Certified correlations of a spin-(1, 1, ½) Heisenberg strip with three sites, one triangle and one square per cell

Each cell n ∈ ℤ has spins aₙ, bₙ and cₙ of lengths 1, 1 and ½ (ħ = 1), and

H = Σₙ [aₙ·bₙ + aₙ·cₙ + bₙ·cₙ + aₙ·aₙ₊₁ + bₙ·bₙ₊₁].

Bound the mean of O = aₙ·aₙ₊₁, averaged over n, in every ground state, and then other correlations.

Bounds, including those on probabilities, are rounded outwards (lower ones down, upper ones up). Widths and probabilities come from the printed bounds.

The spectrum of O runs from −2 to 1. A matrix-product state of bond dimension χ = 48 has energy at most U = −3.9505 per cell. A ground state of H is a trial state for H + tΣₙO, so if that operator's energy is at least L(t), then t⟨O⟩ ≥ L(t) − U.

For t = −1, that operator is the sum of the translates of

K = a₁·b₁ + a₁·c₁ + b₁·c₁ + b₁·b₂.

The cluster also holds a₂, which this operator leaves free but the sectors count. The lowest sectors of K begin at −3.5 for total spin ½, −3.5 for 3/2 and −3 for 5/2. So ⟨O⟩ ≤ (−3.5 + 3.9505)/(−1) ≤ −0.450.

Averaged over translations, any state's density matrix on the consecutive sites a₁, b₁, c₁, a₂, b₂, c₂, a₃, b₃ (written a₁…b₃) has equal marginals on its first and last five spins. Minimizing the energy over all such matrices, at round values of t picked with hindsight from the optimization below, gives:

t | L(t) | ⟨O⟩
−2 | −3.560 | ≤ −0.195
−1 | −3.139 | ≤ −0.811
−0.5 | −3.563 | ≤ −0.775
2 | −6.992 | ≥ −1.521
5 | −11.364 | ≥ −1.483
10 | −18.776 | ≥ −1.483

With t optimized for each side, and shown rounded, the interval closes as follows. Each row rests on separate certificates, which are not printed. At infinite t, H drops out, which leaves a bound on O alone, such as an end of its spectrum. Widths are fractions of the operator's spectral range.

best cluster tried of each length, by L(0) | L(0) | best t (lower, upper) | ⟨O⟩ | width | time
a₁…b₂ | −4.913 | ∞, −1.134 | −2 to −0.468 | 51% | 0.2 s
a₁…c₂ | −4.913 | ∞, −1.1362 | −2 to −0.469 | 51% | 0.2 s
b₁…b₃ | −4.466 | ∞, −0.872 | −2 to −0.827 | 39% | 0.4 s
a₁…b₃ | −4.190 | 6.8, −0.756 | −1.482 to −0.855 | 21% | 2 s

Without any U, a₁…b₃ allows −1.501 to 1; with U = −3.12499 (χ = 1), −1.501 to −0.047; with U = −3.552 (χ = 2), −1.501 to −0.415; with U = −3.86 (χ = 4), −1.492 to −0.741; with U = −3.906 (χ = 8), −1.487 to −0.798.

The same method bounds other means. The last two columns, from the density matrix that gives L(0) and from the trial state, are uncertified.

operator | spectral range | proved on a₁…b₃ | width | at L(0) | trial state
aₙ·bₙ | 3 | −1.573 to −0.223 | 45% | −1.049 | −1.061
aₙ·cₙ | 1.5 | −0.976 to 0.5 | 98% | −0.244 | −0.227
bₙ·cₙ | 1.5 | −0.976 to 0.5 | 98% | −0.244 | −0.228
aₙ·aₙ₊₁ | 3 | −1.482 to −0.855 | 21% | −1.327 | −1.218
(aₙ·bₙ)² | 3 | 1.281 to 2.873 | 53% | 2.017 | 2.037
cₙ·aₙ₊₁ | 1.5 | −0.740 to 0.5 | 83% | 0.162 | 0.133
bₙ·aₙ₊₁ | 3 | 0.043 to 1 | 32% | 0.795 | 0.757
cₙ·bₙ₊₁ | 1.5 | −0.740 to 0.5 | 83% | 0.162 | 0.133
cₙ·cₙ₊₁ | 1 | −0.75 to 0.25 | 100% | −0.460 | −0.347

These averages over n have consequences. The spins aₙ and cₙ add up to ½ with mean probability 0.0 to 98.4%. The spins bₙ and cₙ add up to ½ with mean probability 0.0 to 98.4%. The signs of ⟨aₙ·cₙ⟩, ⟨bₙ·cₙ⟩, ⟨cₙ·aₙ₊₁⟩, ⟨cₙ·bₙ₊₁⟩ and ⟨cₙ·cₙ₊₁⟩ stay open.